Stretching zero-point energy of 3-methyleneoxetane

Consider the 6 bonds to hydrogen of 3-methyleneoxetane (SMILES C=C1COC1), leaving out all other motion: 1 and 2 are C–H (1.094 Å, a = 1.92 Å⁻¹); 3, 4, 5 and 6 are C–H (1.107 Å, a = 1.98 Å⁻¹). With Δrᵢ a bond's extension and aᵢ its Morse parameter, let xᵢ = aᵢΔrᵢ ∈ ℝ, pᵢ = −i∂/∂xᵢ and yᵢ = 1 − exp(−xᵢ). Wilson's kinetic matrix and B3LYP/def2-SVP force constants, rounded and without couplings under 0.4%, give symmetric matrices g and f. In cm⁻¹, H = p·gp + y·fy, with

p·gp = 66.8(p₁² + p₂²) + 71.1(p₃² + p₄² + p₅² + p₆²) − 4.7p₁p₂ − 3.5(p₃p₄ + p₅p₆),
y·fy = 38100(y₁² + y₂²) + 32400(y₃² + y₄² + y₅² + y₆²) + 850(y₃y₄ + y₅y₆).

Bound its lowest eigenvalue E. All claims are about this model, not about experiment.

Bounds, including any figure marked "at least", are rounded outwards (lower ones down, upper ones up); within lower bounds, ε and d·η/2 are rounded up, and the bonds' energies down. The percentages below come from the printed numbers.

Uncoupled, each bond would be a Morse oscillator with energy √(gᵢᵢfᵢᵢ) − gᵢᵢ/4, in all 2·1578.6307 + 4·1499.9997 = 9157.2602. Since |2gᵢⱼpᵢpⱼ| ≤ ε(gᵢᵢpᵢ² + gⱼⱼpⱼ²) for ε = |gᵢⱼ|/√(gᵢᵢgⱼⱼ), and likewise for f, paying for the cross terms leaves the shares (0.964, 0.964, 0.975, 0.975, 0.975, 0.975) of the gᵢᵢ and (1, 1, 0.986, 0.986, 0.986, 0.986) of the fᵢᵢ. So E ≥ 2·1550.25 + 4·1470.82 = 8983.78, and with one quantum in bond 3 the next level is at least 11821.44.

Completing a square with any vector field F(x) gives p·gp ≥ div F − F·g⁻¹F. Take F = N(y − η) for a matrix N with diagonal d, so that div F = Σdᵢ(1 − yᵢ), and put η = f⁻¹d/2. What remains is a quadratic form, and

E ≥ tr N − d·η/2 whenever f − Nᵀg⁻¹N ⪰ 0.

For N = diag(1567, 1567, 1508.7, 1508.7, 1508.7, 1508.7) that matrix has the pivots 1300, 1.74, 367, 6.83, 367, 6.83, and E ≥ 9168.8 − 101.57. The choice N = √(gf) makes the matrix vanish. Its trace is half the sum of the harmonic frequencies 3017.6, 3017.6, 3052.5, 3052.5, 3134.0, 3246.3, which before their rounding is at least 9260.185. It has d = (1595.08, 1595.08, 1517.50, 1517.50, 1517.50, 1517.50) and η = (0.0209, 0.0209, 0.0231, 0.0231, 0.0231, 0.0231), whose unrounded values give d·η/2 ≤ 103.545.

From above, take the product of exp(−bᵢ(1 − mᵢ)xᵢ + bᵢyᵢ), with b = (23.88, 23.88, 21.35, 21.35, 21.35, 21.35) and means ⟨y⟩ = m = (0.0209, 0.0209, 0.0231, 0.0231, 0.0231, 0.0231). Its energy is 4527.68 (kinetic) + 4527.15 (variances) + 103.35 (m·fm). Ritz's method multiplies it by polynomials in y. Each distance below is to the best opposite bound, 9156.653703 or 9156.653705, relative to the anharmonic correction 103.545.

method | bound | distance | time
N diagonal | ≥ 9067.23 | 86% | 30 ms
N on bonds that meet (12 entries) | ≥ 9156.640 | 0.013% | 20 ms
N full (36 entries) | ≥ 9156.640 | 0.013% | 4 ms
degree 0 (1 function) | ≤ 9158.2 | 1.5% | 30 ms
degree 2 (28 functions) | ≤ 9156.678 | 0.023% | 40 ms
degree 4 (210 functions) | ≤ 9156.653733 | 2.9×10⁻⁵% | 60 ms
degree 6 (924 functions) | ≤ 9156.653705 | 1.9×10⁻⁶% | 50 ms

Temple's inequality, with the variance 0.002162 at degree 6 and the next level's bound 11821.44, gives E ≥ 9156.653703. That beats the full N. So 9156.653703 ≤ E ≤ 9156.653705 for 3-methyleneoxetane, and the uncoupled value is too high by at least 0.60.

Forcing some entries of N to zero, and maximizing its trace again, shows what the 5 kinds of pair with the largest |NᵢⱼNⱼᵢ| are worth; the loss is the fall in the lower bound. Couplings are relative to the geometric mean of the diagonal, and the correlation of the y's is the Ritz state's.

pairs | bonds | in g | in f | correlation | loss
(1,2) | C–H, C–H | −0.035 | 0 | −0.017 | 55
(3,4) (5,6) | C–H, C–H | −0.025 | 0.013 | −0.019 | 34
(1,3) (1,4) (2,5) (2,6) | C–H, C–H | 0 | 0 | −2×10⁻¹¹ | <0.3
(1,5) (1,6) (2,3) (2,4) | C–H, C–H | 0 | 0 | −2×10⁻¹¹ | <0.3
(3,5) (4,6) | C–H, C–H | 0 | 0 | −2×10⁻¹¹ | <0.3

For other masses, recalculate the full N, and the Ritz value at degree 6 with b and m adapted to the new g. A deuteron on bond 1 makes g₁₁ = 35.99 and 8739.725 ≤ E ≤ 8739.739. A deuteron on bond 3 makes g₃₃ = 38.34 and 8761.324 ≤ E ≤ 8761.337. In this model deuterium therefore prefers bond 1 (C–H), by at least 21 cm⁻¹.

Gaps and ratios use the printed bounds unless stated. Intermediate decimals and uncertified values are each rounded from full precision. The final lower bound is from Temple's inequality.